Smearing bounds for a quantum plasma of two species

Point charges Z fill space on a rigid background of charge density −3/(4πr_s³), with Coulomb forces, in Hartree units. We bound the ground-state energy per particle, ε, at r_s = 0.03, 0.3, 3 and 15.

Species | Fixed share | Z | Mass | Statistics
A | 0.7 | 1 | 1 | Bose
B | 0.3 | 4 | 5 | Fermi, one flavour

Bounds are rounded outwards (lower ones down, upper ones up) unless marked ≈, and each species' trial energy is rounded up. Gaps come from the printed numbers.

Following Lieb and Narnhofer, smear each charge over a radius R, with a share Q(y) of it within yR. By Newton's theorem that lowers the repulsion, and with the self-energies Z²α/R added the electrostatic energy is positive. Here α = (1 + ∫₀¹Q²/y² dy)/2. The background costs ZβR²/(2r_s³) more, with β = ∫₀¹y² dQ. The best R = r_s∛(Zα/β) bounds the potential energy by −cZ^(5/3)/r_s, where c = (3/2)∛(α²β).

(a) The density ∝ y²(1 + y²)(1 − y⁵) has Q = (84/67)y⁵ + (60/67)y⁷ − (42/67)y¹⁰ − (35/67)y¹², so Q²/y² = (7056/4489)y⁸ + (10080/4489)y¹⁰ + (3600/4489)y¹² − (7056/4489)y¹³ − (10920/4489)y¹⁵ − (4200/4489)y¹⁷ + (1764/4489)y¹⁸ + (2940/4489)y²⁰ + (1225/4489)y²². Then 2α = 1 + 784/4489 + 10080/49379 + 3600/58357 − 504/4489 − 1365/8978 − 700/13467 + 1764/85291 + 140/4489 + 1225/103247 = 1999420675/1683132594, and β = 60/67 + 140/201 − 35/67 − 30/67 = 125/201. So ∛(α/β) = 0.9848 and c ≤ 0.9047.

(b) The density ∝ y(1 + 4y)(1 − y)² has Q = (105/23)y⁴ + (168/23)y⁵ − (490/23)y⁶ + (240/23)y⁷, so Q²/y² = (11025/529)y⁶ + (35280/529)y⁷ − (74676/529)y⁸ − (114240/529)y⁹ + (320740/529)y¹⁰ − (235200/529)y¹¹ + (57600/529)y¹². Then 2α = 1 + 1575/529 + 4410/529 − 24892/1587 − 11424/529 + 320740/5819 − 19600/529 + 57600/6877 = 335314/226941, and β = 70/23 + 120/23 − 735/46 + 560/69 = 55/138. So ∛(α/β) = 1.228 and c ≤ 0.9022.

(c) The density ∝ (1 + 3y)(1 − y²)/y has Q = (10/13)y² + (20/13)y³ − (5/13)y⁴ − (12/13)y⁵, so Q²/y² = (100/169)y² + (400/169)y³ + (300/169)y⁴ − (440/169)y⁵ − (35/13)y⁶ + (120/169)y⁷ + (144/169)y⁸. Then 2α = 1 + 100/507 + 100/169 + 60/169 − 220/507 − 5/13 + 15/169 + 16/169 = 255/169, and β = 5/13 + 12/13 − 10/39 − 60/91 = 107/273. So ∛(α/β) = 1.244 and c ≤ 0.9098.

The uniform ball has α = β = 3/5 and c = 9/10, the best of these. Here ⟨Z^(5/3)⟩ = 0.7 + 0.3 × 10.079 = 3.7237, which one radius for all would raise to ∛(⟨Z²⟩²⟨Z⟩) = ∛(5.5² × 1.9) = 3.8592. Ideal Fermi seas bound the kinetic energy by (0.3 × 0.10248)/r_s² ≈ 0.030744/r_s². From above, fermions take the best of a Fermi sea and a polarized determinant of Gaussians on a bcc lattice while bosons take a Bogoliubov state or a bcc crystal of Gaussians. The species are either mixed but independent, or apart in neutral domains, and the table has each one's energy per particle.

r_s | 0.03 | 0.3 | 3 | 15
ε ≥, uniform balls of one radius | −81.7 | −11.24 | −1.155 | −0.2315
ε ≥, (a) | −78.2 | −10.89 | −1.120 | −0.2245
ε ≥, (b) | −77.9 | −10.86 | −1.117 | −0.2239
ε ≥, (c) | −78.8 | −10.96 | −1.126 | −0.2258
ε ≥, uniform balls with R ∝ ∛Z | −77.6 | −10.83 | −1.114 | −0.2233
A mixed | −4.0 (Bogoliubov) | −0.62 (Bogoliubov) | −0.079 (Bogoliubov) | −0.0271 (crystal)
B mixed | −52.5 (sea) | −19.33 (crystal) | −2.376 (crystal) | −0.4981 (crystal)
ε ≤, mixed | −18.5 | −6.23 | −0.768 | −0.1684
A apart | −5.2 (Bogoliubov) | −0.82 (Bogoliubov) | −0.108 (Bogoliubov) | −0.0339 (crystal)
B apart | −39.2 (sea) | −21.92 (crystal) | −2.751 (crystal) | −0.5789 (crystal)
ε ≤, apart | −15.4 | −7.15 | −0.900 | −0.1974
best gap/(0.9⟨Z^(5/3)⟩/r_s) | 53% | 33% | 19% | 12%